Covering a molecule with small reduced density matrices: the valence electrons of the radical cation of hydrogen sulfide with its S–H2 and S–H3 bonds stretched to 1.75 Å

H₂S⁺, the radical cation of hydrogen sulfide (SMILES S), with its S–H2 and S–H3 bonds stretched from 1.36 to 1.75 Å. We keep 7 electrons in 6 atom-centred combinations of ROHF/cc-pVDZ orbitals of the doublet, and freeze the other 10. They are 1 = s(S), 2 = sp(S→H2), 3 = s(H2), 4 = sp(S→H3), 5 = s(H3), 6 = p(S).

H = Σ h_pq E_pq + ½ Σ (pq|rs)(E_pq E_rs − δ_qr E_ps), where E_pq = a_p†a_q + b_p†b_q, and a and b annihilate up and down electrons. Our bounds are for this finite model, defined by these rounded integrals, with h_pq = h_qp, (pq|rs) = (qp|rs) = (rs|pq) and all others zero. Repulsion integrals under 3 were replaced by their mean field. All energies are in millihartree.
h11 = −3540, h22 = −3279, h33 = −2393, h44 = −3279, h55 = −2393, h66 = −3150, h12 = −196, h13 = −63, h14 = −196, h15 = −63, h23 = −176, h24 = −84, h25 = −20, h34 = −20, h35 = −9, h45 = −176
(11|11) = 583, (11|22) = 469, (11|33) = 253, (11|44) = 469, (11|55) = 253, (11|66) = 486, (22|22) = 557, (22|33) = 354, (22|44) = 465, (22|55) = 272, (22|66) = 456, (33|33) = 734, (33|44) = 272, (33|55) = 203, (33|66) = 272, (44|44) = 557, (44|55) = 354, (44|66) = 456, (55|55) = 734, (55|66) = 272, (66|66) = 500
(12|12) = 73, (13|13) = 3, (14|14) = 73, (15|15) = 3, (16|16) = 96, (23|23) = 11, (24|24) = 40, (26|26) = 36, (45|45) = 11, (46|46) = 36
(11|12) = −23, (11|13) = 11, (11|14) = −23, (11|15) = 11, (11|23) = −14, (11|24) = −21, (11|25) = 3, (11|34) = 3, (11|45) = −14, (22|12) = 57, (22|14) = 8, (22|15) = 3, (22|23) = 13, (22|24) = 18, (22|45) = −5, (33|12) = 51, (33|13) = −23, (33|14) = −5, (33|23) = 17, (33|24) = 16, (33|35) = −4, (44|12) = 8, (44|13) = 3, (44|14) = 57, (44|23) = −5, (44|24) = 18, (44|45) = 13, (55|12) = −5, (55|14) = 51, (55|15) = −23, (55|24) = 16, (55|35) = −4, (55|45) = 17, (66|12) = 18, (66|14) = 18, (66|23) = −3, (66|24) = 6, (66|45) = −3
(12|13) = −11, (12|14) = −20, (12|15) = 3, (12|23) = 13, (12|24) = 12, (12|45) = −3, (13|14) = 3, (13|24) = −3, (14|15) = −11, (14|23) = −3, (14|24) = 12, (14|45) = 13, (15|24) = −3, (16|26) = 22, (16|46) = 22, (23|24) = 4, (24|45) = 4, (26|46) = 7

We want to raise a lower bound on the energy E of the lowest doublet by treating small clusters of orbitals exactly. Which clusters should they be, and how much does it matter that they agree where they overlap? The variational 2-RDM (two-electron reduced density matrix) lower bound, or bootstrap, is a semidefinite program. Its unknowns are the one- and two-body moments (expectation values), and it minimizes ⟨H⟩ under conditions that the true state meets. The moments that it finds, the minimizer, need not be those of any state. They can be taken real, and averaged over spin rotations and the changes of orbitals' signs that leave H unchanged. For an open shell, averaging over rotations makes the program smaller but the bound weaker. We start with the sum rules ⟨N⟩ = 7, ⟨E_pq N⟩ = 7⟨E_pq⟩ and ⟨S²⟩ = ¾, and with ⟨O†O⟩ ≥ 0 for every O that removes two electrons (the P condition), adds two (Q) or moves one (G). At each step we try several further conditions, and keep the cheapest that gains at least two thirds as much as the best.

For orbital 1, say, n1 = E11, m1 = 2 − n1, q1 = n1 − 1, S1 is its spin, and s1 projects on single occupation. A configuration lists the number of electrons in each orbital. The upper bound comes from a trial state, here the lowest doublet eigenvector, at −14610.499. Its main configurations, with their weights rounded down, are 211111 39.5%, 211201 19.2%, 220111 19.2%, 220201 7.6%, 202111 4.1%, 211021 4.1%. Numbers are computed in floating point unless they are called proved. Proved bounds are rounded outwards. Unproved energies and gains can be off by 1 in their last digit, as we round them so that they add up. Working uses the printed numbers, an expectation value given without working uses the unrounded moments, and a 0 may be a small number rounded.

Step 1. P, Q and G give −14616.946, which leaves a gap of 6.447. We show a few of the moments, rounded, in units of 10⁻⁴. We mostly pick ones that differ a lot from the trial state's, or that a test below depends on.
moment | meaning | trial state | minimizer
S2·S3 | spin correlation of sp(S→H2) and s(H2) | −4648 | −4719
S2·S6 | spin correlation of sp(S→H2) and p(S) | 537 | 855
S3·S6 | spin correlation of s(H2) and p(S) | −604 | −836
S4·S5 | spin correlation of sp(S→H3) and s(H3) | −4648 | −4719
S4·S6 | spin correlation of sp(S→H3) and p(S) | 537 | 855
E21² | a pair from s(S) to sp(S→H2) | −126 | −225
E41² | a pair from s(S) to sp(S→H3) | −126 | −225
Against the trial state, the minimizer changes the terms of H that move no electrons by −4.84. Among the others, it saves most on moving a pair from s(S) to sp(S→H2) (−0.72), then a pair from s(S) to sp(S→H3) (−0.72), then an electron from s(S) to sp(S→H2) (−0.63).

Erdahl's T1 condition is ⟨O†O + OO†⟩ ≥ 0 for any sum O of products of three annihilators. The three-body terms cancel. T2 is like T1, but for products of a creator followed by two annihilators. The negative eigenvalues of the whole T1 matrix, over spin orbitals, add up to −1708 in those units, with most weight on products of the orbitals 236 (18%), 456 (18%), 234 (4%) and 245 (4%). Those of T2 add up to −8006, led by 2†26 (4%), 4†46 (4%), 2†23 (4%) and 4†45 (4%).

To find the numbered tests, we scan thousands of simple inequalities at the minimizer, and pick a few that it breaks, favouring short ones with a large estimated gain.

T2′ extends T2 by letting each of its two squares add its own single annihilators, on any of the same orbitals, to O.
(1) This tests the spins and occupations of sp(S→H2), s(H2) and p(S) with the T2′ operators u = a2E26, v = E36a3 and w = m2a6, writing (u,v) for ⟨u†v + vu†⟩.
(u,u) = ⟨½ − ½ q2 + ½ s2 − 2 S2·S6⟩ = 5354
(v,v) = ⟨½ + ½ q3 + ½ s3 − 2 S3·S6⟩ = 8759
(w,w) = ⟨2 − 2 q2 − s2⟩ = 9234
(u,v) = ⟨−¼ + ¼ q2 − ¼ q3 + ¼ q2q3 + S2·S3⟩ = −7015
(u,w) = ⟨1 − q2 − ½ s2⟩ = 4617
(v,w) = ⟨−½ + ½ q2 − ½ q3 + ½ q2q3⟩ = −4592
For O = 7u + 5v − w, (O,O) = 49(5354) + 25(8759) + 9234 + 70(−7015) − 14(4617) − 10(−4592) = −19213, which is impossible. The trial state gives 3642.

(2) W = 5 S4·S5 − 3 S4·S6 vanishes unless sp(S→H3) has an unpaired electron. If only orbital 5 has one too, W ≥ −15/4, and if only 6 has, W ≥ −¾. If both have, W is ½ in the quartet and −4 or 3 in the doublets. So W ≥ −4 s4.
⟨4 s4 + 5 S4·S5 − 3 S4·S6⟩ = 4(6341) + 5(−4719) − 3(855) = −796, which is impossible. The trial state gives 422.

We can ask that a few orbitals have a positive reduced density matrix, with only the electron numbers and spins that the other orbitals can complete. Its higher moments are new unknowns, shared with any other condition on those orbitals.
A condition's cost is its number of Lagrange multipliers: one for an equation or inequality, and r(r + 1)/2 for each spin block with r rows, which makes 2034 for P, Q and G. Its least eigenvalue is that of its matrix at the current minimizer, in the moments' units, with a row for each distinct product of operators. Its gain is the rise in the bound when we add it and solve again. A density matrix has a row for each allowed state. Higher moments are chosen to make the least eigenvalue as large as possible, even where kept conditions share them.
We rank the small sets of orbitals by an estimate of their gain, and try the leading ones and a few others. Once we have kept two sets of four orbitals, we rank only sets of three, and try a set of four only if a test points to it or it was a runner-up in the last step.
condition | cost | least eigenvalue | gain
density matrix of {1,3,6} | 104 | −0.30 | 0.029
density matrix of {2,3,6} | 104 | −15 | 1.482
density matrix of {3,4,5} | 104 | −4.3 | 1.029
density matrix of {4,5,6} | 104 | −15 | 1.482
density matrix of {1,2,3,6} | 846 | −4.8 | 2.020
density matrix of {2,3,5,6} | 846 | −4.8 | 2.435
We keep the density matrix of {2,3,5,6}, and the gap falls to 4.012.

Braces limit O to some orbitals. Doublet or quartet limits O to that spin. An independent density matrix keeps its higher moments to itself, which matters only if it has two or more orbitals in common with another. Three-positivity is ⟨O†O⟩ ≥ 0 for every O with terms of degree one and three, with the three-body moments as new unknowns.
How much of that density matrix was needed? Each of these follows from it, and is tried in its place.
condition | cost | least eigenvalue | gain | part of its gain
T1 on {2,3,5,6} | 220 | −147 | 0.986 | 40%
quartet T2 on {2,3,5,6} | 300 | −63 | 1.107 | 45%
density matrices of {2,3,5}, {2,3,6}, {2,5,6} and {3,5,6} | 416 | −15 | 1.912 | 79%
independent density matrices of {2,3,5}, {2,3,6}, {2,5,6} and {3,5,6} | 416 | – | 1.842 | 76%
T2′ on {2,3,5,6} | 2928 | −199 | 1.816 | 75%
T1 on {2,3,5,6} plus T2′ on {2,3,5,6} | 3148 | – | 1.820 | 75%
three-positivity on {2,3,5,6} | 5732 | −137 | 2.203 | 90%

Step 2.
moment | meaning | trial state | minimizer
S4·S5 | spin correlation of sp(S→H3) and s(H3) | −4648 | −4713
S4·S6 | spin correlation of sp(S→H3) and p(S) | 537 | 799
S5·S6 | spin correlation of s(H3) and p(S) | −604 | −754
E31 | an electron from s(S) to s(H2) | −130 | −66
E41² | a pair from s(S) to sp(S→H3) | −126 | −231

(3) This tests the spins and occupations of sp(S→H3), s(H3) and p(S) with the T2 operators u = E64a5 and v = E65a4.
(u,u) = ⟨½ + ½ q4q5 − ½ q4q6 − ½ q5q6 − 2 S4·S6⟩ = 5000 + ½(−3611) − ½(−20) − ½(9) − 2(799) = 1602
(v,v) = ⟨½ + ½ q4q5 − ½ q4q6 − ½ q5q6 − 2 S5·S6⟩ = 5000 + ½(−3611) − ½(−20) − ½(9) − 2(−754) = 4708
(u,v) = ⟨−¼ − ¼ q4q5 + ¼ q4q6 + ¼ q5q6 − S4·S5 + S4·S6 + S5·S6⟩ = −2500 − ¼(−3611) + ¼(−20) + ¼(9) − (−4713) + 799 + (−754) = 3158
For O = 3u − 2v, (O,O) = 9(1602) + 4(4708) − 12(3158) = −4646, which is impossible. The trial state gives 625.

condition | cost | least eigenvalue | gain if independent | gain
density matrix of {1,3,6} | 104 | 0.19 | 0.000 | 0.000
density matrix of {1,4,5} | 104 | −1.2 | – | 0.430
density matrix of {3,4,5} | 104 | −3.4 | 0.676 | 0.741
density matrix of {4,5,6} | 104 | −14 | 1.096 | 1.102
density matrix of {1,4,5,6} | 846 | −4.6 | 1.597 | 1.601
density matrix of {3,4,5,6} | 846 | −4.4 | 1.699 | 1.717
We keep the density matrix of {3,4,5,6}, and the gap falls to 2.295.

Step 3.
moment | meaning | trial state | minimizer
q6 | excess electrons in p(S) | 0 | 26
s6 | p(S) singly occupied | 10000 | 9956
S2·S4 | spin correlation of sp(S→H2) and sp(S→H3) | 211 | 245
E31 | an electron from s(S) to s(H2) | −130 | −76
E42 | an electron from sp(S→H2) to sp(S→H3) | 358 | 381

The negative eigenvalues of T1 add up to −555, led by 236 (21%), 456 (21%), 234 (7%) and 245 (7%). Those of T2 add up to −2230, led by 1†16 (5%), 6†23 (4%), 6†45 (4%) and 2†26 (3%).

condition | cost | least eigenvalue | gain if independent | gain
density matrix of {1,2,3} | 104 | −0.57 | 0.085 | 0.123
density matrix of {1,2,6} | 104 | −0.53 | 0.020 | 0.023
density matrix of {1,4,5} | 104 | −0.57 | 0.085 | 0.123
We keep the density matrix of {1,2,3}, and the gap falls to 2.172.

In one more step we solve with 4 conditions, but the one that we would keep narrows the gap by only 5%. We stop without it.

These three additions cost 1796. Leaving out each addition in turn would lose 1.410, 1.696 and 0.123. For comparison, P, Q and G would leave 2.424 with the density matrices of all triples at a cost of 2080, or 1.587 with all of T1 at a cost of 2695, or 0.117 with all of T2′ at a cost of 30201.

For the member of the multiplet with Sz = S, which S₊ annihilates, instead of the average over rotations, P, Q and G alone would cost 5772 and leave an energy gap of 2.238.

For the conditions that we kept, the Lagrange multipliers write H as a constant plus terms with nonnegative expectation values (a sum-of-squares certificate, too long to print). Rounding them and the trial state, checking in exact arithmetic and rounding the result outwards proves −14612.672 ≤ E ≤ −14610.499.
Evaluating the certificate in the trial state shows where the remaining gap is, rounded so as to add up: 0.127 in P, 0.553 in Q, 1.192 in G, 0.110 in the density matrix of {2,3,5,6}, 0.097 in the density matrix of {3,4,5,6} and 0.093 in the density matrix of {1,2,3}.